A two-dimensional acceptor with heavy–light hole mixing

In effective atomic units H = ½p² + 0.25[(p_x² − p_y²)σ_x + 2p_xp_yσ_y] − ½σ_z − 1/r, with Pauli matrices σ for the two hole subbands. Enclose E, the second level with F_z = L_z + σ_z = 0, in the 2D continuum.

Bounds are rounded outwards (lower ones down, upper ones up), and each ε up to which W ≥ 0 is proved is rounded down. Gaps and percentages come from the printed numbers.

The bands' inverse masses are 0.5 and 1.5. At p = 0 the states σ_z = 1, −1 have energies −0.5 and 0.5, so the lowest edge is E₀ = −0.5. The kinetic energy is ½p·Gp for a 4×4 matrix G, whose symmetric choice has eigenvalues 0, 1 (×2) and 2. The momenta commute, so ½iε_abσ_z can be added to G_ab for free, which makes them 0.5 (×3) and 2.5.

The kinetic energy is at least 0.25p², and the sector's second Coulomb level has n = 3/2, so E ≥ −1/(2·0.5·1.5²) − 0.5 ≥ −0.94445.

To prove E ≥ ε, show that H − ε has at most one negative eigenvalue. For a share t of the kinetic energy, write H − ε = [t(p² + λ²)/2 − 1/r] + W. The bracket is diagonal in the Sturmians, which are Coulomb functions with the common exponent λ and ⟨1/r⟩ = 1. Its entries are tλn − 1, with n = radial nodes + |m| + ½, so only the first few are negative. W is a sum of squares ‖Xψ‖². Projecting each Xψ on a few Sturmians can only lower it, and leaves a finite matrix (Bazley–Fox).

Take t = 0.49, λ = 0.82 and ε = −0.66474, so that W = ½p·(G − 0.49)p + diag(0.000002, 1.000002). Drop the last term, which is positive. Let c₁ to c₈ be ψ's coefficients on (n, m, spin) = (3/2, 1, ↓), (3/2, −1, ↑), (5/2, 1, ↓), (5/2, −1, ↑), (7/2, 1, ↓), (7/2, −1, ↑), (9/2, 1, ↓), (9/2, −1, ↑). The bracket is nonnegative on all others, and on these it gives
  −0.3973c₁² − 0.3973c₂² + 0.0045c₃² + 0.0045c₄² + 0.4063c₅² + 0.4063c₆² + 0.8081c₇² + 0.8081c₈².
Projected on n ≤ 7/2, the term in p·(G − t)p adds
  0.3134(c₁ + 0.9810c₂ + 0.5758c₃ + 0.5664c₄ − 0.003738c₅ − 0.002068c₇)²
  + 0.01178(c₂ + 0.03944c₃ + 0.5372c₄ + 0.09760c₅ − 0.09949c₆ + 0.05400c₇ − 0.05504c₈)²
  + 0.4171(c₃ + 0.9831c₄ + 0.7024c₅ + 0.6952c₆ − 0.003652c₇ + 6.129e-5 c₈)²
  + 0.01402(c₄ + (12√2/121)c₅ + 0.5645c₆ + 0.1086c₇ − 0.1104c₈)²
  + 0.5190(c₅ + 0.9882c₆ + (√15/5)c₇ + 0.7654c₈)²
  + 0.01223(c₆ + (√15/5)c₈)²
  + 0.2071(c₇ + (100/101)c₈)²
  + 0.004080(c₈)².
The sum has the diagonal −0.0839, −0.0839, 0.526, 0.526, 1.13, 1.13, 1.33, 1.33. Eliminating c₈ down to c₁ gives the pivots 1.33, 1.13, 0.958, 0.649, 0.412, 0.026, −0.163, 0.157. With only one negative pivot, E ≥ −0.66474.

Now every square is projected on n ≤ N + 1. The upper bound is Rayleigh–Ritz's on n ≤ N, with its own λ, and both are checked in interval arithmetic.
N | functions | λ | t | lower | upper | gap/binding | seconds, given λ
3/2 | 2 | 0.75 | 0.47 | −0.638 | 0.29 | 9.8 | 0.05
5/2 | 4 | 0.65 | 0.48 | −0.6020 | −0.584 | 0.19 | 0.06
7/2 | 6 | 0.6 | 0.498 | −0.5977 | −0.5909 | 0.072 | 0.05
11/2 | 10 | 0.6 | 0.498 | −0.59492 | −0.59439 | 0.0056 | 0.06
15/2 | 14 | 0.6 | 0.499 | −0.594751 | −0.594706 | 4.8e-4 | 0.05
21/2 | 20 | 0.6 | 0.499 | −0.5947373 | −0.59473577 | 1.6e-5 | 0.06
29/2 | 28 | 0.6 | 0.499 | −0.59473627 | −0.594735875 | 4.2e-6 | 0.06
41/2 | 40 | 0.6 | 0.499 | −0.59473599 | −0.594735876 | 1.2e-6 | 0.06
57/2 | 56 | 0.6 | 0.499 | −0.594735910 | −0.594735876 | 3.6e-7 | 0.07
The binding energy obeys 0.094735876 ≤ E₀ − E ≤ 0.094735910, and relative gaps use its lower end. The earlier lower bounds fall short of the best upper one by 369% (heaviest mass) and 74% (the worked projection).

At N = 21/2 and λ = 0.6, a small t leaves more Sturmians with tλn < 1, and a large t makes W ≥ 0 fail sooner:
t | 1/(tλ) | W ≥ 0 is proved up to ε = | lower
0.05 | 33.3 | −0.50900 | none found
0.1 | 16.7 | −0.51800 | none found
0.3 | 5.56 | −0.55400 | −0.59508
0.49 | 3.40 | −0.58820 | −0.594749
0.499 | 3.34 | −0.58982 | −0.5947373

The best Ritz function's moments (uncertified) are ⟨1/r⟩ ≈ 0.225, ⟨r⟩ ≈ 7.30, ⟨p²⟩ ≈ 0.323 and ⟨σ_z⟩ ≈ 0.964.

Other levels, bounded the same way:
sector | level | lower | upper | level − E ≥ | ≤
F_z = 1 | 1 | −2.96637 | −2.96604 | −2.37164 | −2.37130
F_z = 2 | 1 | −0.745966 | −0.745964 | −0.151231 | −0.151228
F_z = −1 | 1 | −2.11546 | −2.11499 | −1.52073 | −1.52025
F_z = 0 | 1 | −0.761655 | −0.761642 | −0.166920 | −0.166906

Varying the coefficient of −σ_z:
coefficient of −σ_z | E₀ | binding at least | at most
0 | 0 | 0.159999 | 0.160007
0.25 | −0.25 | 0.111860 | 0.111863
0.5 | −0.5 | 0.094735 | 0.094736
1 | −1 | 0.086405 | 0.086406
2 | −2 | 0.082948 | 0.082949